Barta and Temple with polynomials for a linear-plus-quadratic potential in a ball

(a) A particle in the unit ball, with ψ = 0 on the boundary, has H = −∇² + V with V = 2r + 4r² (ħ²/2m = 1). E₀ is its lowest energy. Enclose E₀.
(b) As in (a), with V = 4r + 4r².
(c) As in (a), with V = 20r + 4r².

Bounds are rounded outwards (lower ones down, upper ones up), the second level without V is rounded down, and energy variances are rounded up. Gaps and percentages come from the rounded numbers as printed.

(a) The ground state has no node, so work among radial states. Here ∇²ψ = ψ″ + 2ψ′/r, with weight r².

If ψ > 0 inside, Barta's inequality gives E₀ ≥ inf U, where U = Hψ/ψ.

For ψ = (1 − r)(1 − r/2) = 1 − 3r/2 + r²/2, Hψ = 3/r − 3 + 2r + r² − 5r³ + 2r⁴, and
  r(2 − r)(U − 39/4) = 6 − 39r/2 + 55r²/4 + 6r³ − 4r⁴ = (r − 1/2)²[(1 − r)(2 + 4r) + 2/3] + (169/12)(r − 8/13)² ≥ 0
so E₀ ≥ 39/4 = 9.75.

For ψ = (1 − r)(1 + r − r²) = 1 − 2r² + r³, Hψ = 12 − 10r + 4r² − 4r³ − 6r⁴ + 4r⁵, and
  (1 + r − r²)(U − 65/6) = 7/6 − 53r/6 + 101r²/6 + 2r³ − 4r⁴ = (r − 1/4)²[(1 − r)(4 + 4r) + 184/15] + (49/60)(r − 3/7)² ≥ 0
so E₀ ≥ 65/6 > 10.833.

Without V the second level of this sector is 4π² > 39. As
  V = 2r + 4r² ≥ 0
H's second level is E₁ ≥ 39 = ρ. If E₁ ≥ ρ, then (H − E₀)(H − ρ) ≥ 0, so a state of mean energy η < ρ and variance σ² gives Temple's bounds η − σ²/(ρ − η) ≤ E₀ ≤ η.

For ψ = 1 − 2r² + r³, (H − 12)ψ = −10r + 28r² − 16r³ − 6r⁴ + 4r⁵. Averaging over the normalized measure, ⟨rⁿ⟩ = 3/(n + 3). Then
  ‖ψ‖² = ⟨1 − 4r² + 2r³ + 4r⁴ − 4r⁵ + r⁶⟩ = 1 − 12/5 + 1 + 12/7 − 3/2 + 1/3 = 31/210
  (ψ, (H − 12)ψ) = ⟨−10r + 28r² + 4r³ − 72r⁴ + 64r⁵ − 4r⁶ − 14r⁷ + 4r⁸⟩ = −15/2 + 84/5 + 2 − 216/7 + 24 − 4/3 − 21/5 + 12/11 = 1/2310
  ‖(H − 12)ψ‖² = ⟨100r² − 560r³ + 1104r⁴ − 776r⁵ − 160r⁶ + 416r⁷ − 92r⁸ − 48r⁹ + 16r¹⁰⟩ = 60 − 280 + 3312/7 − 291 − 160/3 + 624/5 − 276/11 − 12 + 48/13 = 3167/15015
so η = 12 + (1/2310)/(31/210) = 4093/341 and σ² = (3167/15015)/(31/210) − (1/341)² < 1.43. Thus E₀ ≥ 4093/341 − 1.43/(39 − 4093/341) > 11.949.

So 11.949 ≤ E₀ ≤ 12.003, a gap of 0.54% of the kinetic energy (9.91). Numerically (uncertified) E₀ ≈ 11.9609. On the same scale the lower bounds 9.750, 10.833 and 11.949 miss it by 22%, 11% and 0.12%, and the upper by 0.42%.

(b) For ψ = (1 − r)(1 − 2r/5) = 1 − 7r/5 + 2r²/5, Hψ = 14/(5r) − 12/5 + 4r − 8r²/5 − 4r³ + 8r⁴/5, and
  r(1 − r)(5 − 2r)(U − 11) = 14 − 67r + 97r² − 30r³ − 20r⁴ + 8r⁵ = (r − 1/2)²[8r(r − 3/4)² + (56 − 97r/2)] ≥ 0
so E₀ ≥ 11.

For ψ = (1 − r)(1 − r²/3) = 1 − r − r²/3 + r³/3, Hψ = 2/r + 2 − 16r³/3 + 4r⁵/3, and
  r(3 − r²)(U − 58/5) = 6 − 114r/5 + 12r² + 118r³/5 − 4r⁴ − 4r⁵ = (r − 1/2)²[r(1 − r)(12 + 4r) + 23r/5 + 3239/280] + (5329/280)(r − 59/146)² ≥ 0
so E₀ ≥ 58/5 = 11.6.

As
  V = 4r + 4r² ≥ 0
H's second level is E₁ ≥ 39 = ρ.

For ψ = 1 − r/4 − 7r²/4 + r³, (H − 13)ψ = 1/(2r) − 5/2 − 19r/4 + 103r²/4 − 21r³ − 3r⁴ + 4r⁵. Averaging over the normalized measure, ⟨rⁿ⟩ = 3/(n + 3). Then
  ‖ψ‖² = ⟨1 − r/2 − 55r²/16 + 23r³/8 + 41r⁴/16 − 7r⁵/2 + r⁶⟩ = 1 − 3/8 − 33/16 + 23/16 + 123/112 − 21/16 + 1/3 = 5/42
  (ψ, (H − 13)ψ) = ⟨1/(2r) − 21/8 − 5r + 509r²/16 − 173r³/8 − 761r⁴/16 + 269r⁵/4 − 67r⁶/4 − 10r⁷ + 4r⁸⟩ = 3/4 − 21/8 − 15/4 + 1527/80 − 173/16 − 2283/112 + 807/32 − 67/12 − 3 + 12/11 = −281/36960
  ‖(H − 13)ψ‖² = ⟨1/(4r²) − 5/(2r) + 3/2 + 99r/2 − 2035r²/16 − 1141r³/8 + 14105r⁴/16 − 1073r⁵ + 497r⁶/2 + 332r⁷ − 159r⁸ − 24r⁹ + 16r¹⁰⟩ = 3/4 − 15/4 + 3/2 + 297/8 − 1221/16 − 1141/16 + 6045/16 − 3219/8 + 497/6 + 498/5 − 477/11 − 6 + 48/13 = 6847/34320
so η = 13 + (−281/36960)/(5/42) = 56919/4400 and σ² = (6847/34320)/(5/42) − (281/4400)² < 1.68. Thus E₀ ≥ 56919/4400 − 1.68/(39 − 56919/4400) > 12.8716.

So 12.8716 ≤ E₀ ≤ 12.9362, a gap of 0.65% of the kinetic energy (9.94). Numerically (uncertified) E₀ ≈ 12.93053. On the same scale the lower bounds 11.0000, 11.6000 and 12.8716 miss it by 19%, 13% and 0.59%, and the upper by 0.057%.

(c) For ψ = (1 − r)(1 − r/2) = 1 − 3r/2 + r²/2, Hψ = 3/r − 3 + 20r − 26r² + 4r³ + 2r⁴, and
  r(2 − r)(U − 53/3) = 6 − 106r/3 + 173r²/3 − 12r³ − 4r⁴ = (r − 1/3)²[(1 − r)(56/3 + 4r) + 65/3] + 8(r − 23/54)² + 49/729 ≥ 0
so E₀ ≥ 53/3 > 17.66.

As
  V = 20r + 4r² ≥ 0
H's second level is E₁ ≥ 39 = ρ.

For ψ = 1 − r/2 − 3r²/2 + r³, (H − 20)ψ = 1/r − 11 + 18r + 24r² − 52r³ + 14r⁴ + 4r⁵. Averaging over the normalized measure, ⟨rⁿ⟩ = 3/(n + 3). Then
  ‖ψ‖² = ⟨1 − r − 11r²/4 + 7r³/2 + 5r⁴/4 − 3r⁵ + r⁶⟩ = 1 − 3/4 − 33/20 + 7/4 + 15/28 − 9/8 + 1/3 = 79/840
  (ψ, (H − 20)ψ) = ⟨1/r − 23/2 + 22r + 65r²/2 − 102r³ + 22r⁴ + 99r⁵ − 75r⁶ + 8r⁷ + 4r⁸⟩ = 3/2 − 23/2 + 33/2 + 39/2 − 51 + 66/7 + 297/8 − 25 + 12/5 + 12/11 = 137/3080
  ‖(H − 20)ψ‖² = ⟨1/r² − 22/r + 157 − 348r − 308r² + 2036r³ − 1596r⁴ − 2080r⁵ + 3520r⁶ − 1264r⁷ − 220r⁸ + 112r⁹ + 16r¹⁰⟩ = 3 − 33 + 157 − 261 − 924/5 + 1018 − 684 − 780 + 3520/3 − 1896/5 − 60 + 28 + 48/13 = 40/39
so η = 20 + (137/3080)/(79/840) = 17791/869 and σ² = (40/39)/(79/840) − (411/869)² < 10.7. Thus E₀ ≥ 17791/869 − 10.7/(39 − 17791/869) > 19.89.

So 19.89 ≤ E₀ ≤ 20.48, a gap of 5.6% of the kinetic energy (10.5). Numerically (uncertified) E₀ ≈ 20.381. On the same scale the lower bounds 17.66 and 19.89 miss it by 26% and 4.7%, and the upper by 0.94%.